Testing the harmonic approximation for a quadratic-plus-sextic potential in two dimensions

(a) A particle in two dimensions has H = −∇² + V with V = 9r⁶ + r²/2 (ħ²/2m = 1). E₀ is its lowest energy. Let C be the estimate of E₀ from the harmonic approximation at the minimum of V. Prove or refute the claim E₀ ≥ C.
(b) As in (a), with V = 9r⁶ + 2r².
(c) As in (a), with V = 9r⁶ + 9r².

Bounds are rounded outwards (lower ones down, upper ones up), and in the proof C is rounded towards E₀. Gaps and percentages come from the rounded numbers as printed.

(a) The ground state has no node, so work among radial states. Here ∇²ψ = ψ″ + ψ′/r, with weight r.

V is least at r = 0, where V ≈ (1/2)r², a 2-dimensional oscillator. So C = 2√(1/2) = √2 < 1.415.

For real W(r), integrating ‖ψ′ + Wψ‖² by parts gives H = A†A + U, with A = d/dr + W and U = V + div W − W², where div W = W′ + W/r (it is enough to treat ψ that vanish near r = 0). As A†A ≥ 0, E₀ ≥ inf U, and a number lies under U if the difference can be written with no negative term. With W = ar, U = 9r⁶ + (1/2 − a²)r² + 2a, and inf U is largest near a = 2.33. For W = 2r,
  div W = 4 and W² = 4r²
  U = 9r⁶ − 7r²/2 + 4
  U − 25/8 = 9r⁶ − 7r²/2 + 7/8 = 9r²(r² − 1/3)² + 6(r² − 3/8)² + 1/32 ≥ 0
so E₀ ≥ 25/8 = 3.125. That exceeds C, so the claim is true here.

Upper bound. The mean energy of any trial state is at least E₀. The state ψ = e^(−ar²/2) has ⟨rⁿ⁺²⟩/⟨rⁿ⟩ = (n + 2)/(2a), and kinetic energy a. So ⟨H⟩ = a + 54/a³ + 1/(2a), which has a minimum near a = 3.60, and a = 4 gives E₀ ≤ 4 + 27/32 + 1/8 = 159/32 < 4.969.

A more flexible state does better. Take ψ = (1 + 2r²)φ with φ = e^(−8r²/3), so that ψ′/φ = −32r³/3 − 4r/3. Averaging over the normalized φ², ⟨rⁿ⁺²⟩/⟨rⁿ⟩ = 3(n + 2)/32, so ⟨r²⟩ = 3/16, ⟨r⁴⟩ = 9/128, ⟨r⁶⟩ = 81/2048, ⟨r⁸⟩ = 243/8192 and ⟨r¹⁰⟩ = 3645/131072. Then
  norm = ⟨4r⁴ + 4r² + 1⟩ = 9/32 + 3/4 + 1 = 65/32
  kinetic = ⟨1024r⁶/9 + 256r⁴/9 + 16r²/9⟩ = 9/2 + 2 + 1/3 = 41/6
  potential = ⟨36r¹⁰ + 36r⁸ + 11r⁶ + 2r⁴ + r²/2⟩ = 32805/32768 + 2187/2048 + 891/2048 + 9/64 + 3/32 = 89733/32768
and E₀ ≤ (41/6 + 89733/32768)/(65/32) < 4.713.

So 3.125 ≤ E₀ ≤ 4.713, a gap of 34% of the zero-point energy. Numerically (uncertified) E₀ ≈ 4.6728. On the same scale the lower bound misses it by 33%, and the upper bounds 4.969 and 4.713 by 6.3% and 0.86%. C ≈ 1.4142 lies below the numerical E₀ by 70% of that scale.

(b) V is least at r = 0, where V ≈ 2r², a 2-dimensional oscillator. So C = 2√2 < 2.83.

With W = ar, U = 9r⁶ + (2 − a²)r² + 2a, and inf U is largest near a = 2.51. For W = 2r,
  div W = 4 and W² = 4r²
  U = 9r⁶ − 2r² + 4
  U − 29/8 = 9r⁶ − 2r² + 3/8 = 9r²(r² − 1/3)² + 6(r² − 1/4)² ≥ 0
so E₀ ≥ 29/8 > 3.62. That exceeds C, so the claim is true here.

Upper bound. The state ψ = e^(−ar²/2) has ⟨rⁿ⁺²⟩/⟨rⁿ⟩ = (n + 2)/(2a), and kinetic energy a. So ⟨H⟩ = a + 54/a³ + 2/a, which has a minimum near a = 3.71, and a = 4 gives E₀ ≤ 4 + 27/32 + 1/2 = 171/32 < 5.35.

A more flexible state does better. Take ψ = (1 + 11r²/6)φ with φ = e^(−11r²/4), so that ψ′/φ = −121r³/12 − 11r/6. Averaging over the normalized φ², ⟨rⁿ⁺²⟩/⟨rⁿ⟩ = (n + 2)/11, so ⟨r²⟩ = 2/11, ⟨r⁴⟩ = 8/121, ⟨r⁶⟩ = 48/1331, ⟨r⁸⟩ = 384/14641 and ⟨r¹⁰⟩ = 3840/161051. Then
  norm = ⟨121r⁴/36 + 11r²/3 + 1⟩ = 2/9 + 2/3 + 1 = 17/9
  kinetic = ⟨14641r⁶/144 + 1331r⁴/36 + 121r²/36⟩ = 11/3 + 22/9 + 11/18 = 121/18
  potential = ⟨121r¹⁰/4 + 33r⁸ + 283r⁶/18 + 22r⁴/3 + 2r²⟩ = 960/1331 + 1152/1331 + 2264/3993 + 16/33 + 4/11 = 3996/1331
and E₀ ≤ (121/18 + 3996/1331)/(17/9) < 5.15.

So 3.62 ≤ E₀ ≤ 5.15, a gap of 30% of the zero-point energy. Numerically (uncertified) E₀ ≈ 5.120. On the same scale the lower bound misses it by 29%, and the upper bounds 5.35 and 5.15 by 4.5% and 0.59%. C ≈ 2.828 lies below the numerical E₀ by 45% of that scale.

(c) V is least at r = 0, where V ≈ 9r², a 2-dimensional oscillator. So C = 2·3 = 6.

With W = ar, U = 9r⁶ + (9 − a²)r² + 2a, and inf U is largest near a = 3.37. For W = 7r/2,
  div W = 7 and W² = 49r²/4
  U = 9r⁶ − 13r²/4 + 7
  U − 187/30 = 9r⁶ − 13r²/4 + 23/30 = 9r²(r² − 1/3)² + 6(r² − 17/48)² + 9/640 ≥ 0
so E₀ ≥ 187/30 > 6.23. That exceeds C, so the claim is true here.

Upper bound. The state ψ = e^(−ar²/2) has ⟨rⁿ⁺²⟩/⟨rⁿ⟩ = (n + 2)/(2a), and kinetic energy a. So ⟨H⟩ = a + 54/a³ + 9/a, which has a minimum near a = 4.24, and a = 4 gives E₀ ≤ 4 + 27/32 + 9/4 = 227/32 < 7.10.

A more flexible state does better. Take ψ = (1 + 3r²/2)φ with φ = e^(−3r²), so that ψ′/φ = −9r³ − 3r. Averaging over the normalized φ², ⟨rⁿ⁺²⟩/⟨rⁿ⟩ = (n + 2)/12, so ⟨r²⟩ = 1/6, ⟨r⁴⟩ = 1/18, ⟨r⁶⟩ = 1/36, ⟨r⁸⟩ = 1/54 and ⟨r¹⁰⟩ = 5/324. Then
  norm = ⟨9r⁴/4 + 3r² + 1⟩ = 1/8 + 1/2 + 1 = 13/8
  kinetic = ⟨81r⁶ + 54r⁴ + 9r²⟩ = 9/4 + 3 + 3/2 = 27/4
  potential = ⟨81r¹⁰/4 + 27r⁸ + 117r⁶/4 + 27r⁴ + 9r²⟩ = 5/16 + 1/2 + 13/16 + 3/2 + 3/2 = 37/8
and E₀ ≤ (27/4 + 37/8)/(13/8) = 7.

So 6.23 ≤ E₀ ≤ 7.00, a gap of 11% of the zero-point energy. Numerically (uncertified) E₀ ≈ 6.988. On the same scale the lower bound misses it by 11%, and the upper bounds 7.10 and 7.00 by 1.6% and 0.17%. C = 6 lies below the numerical E₀ by 14% of that scale.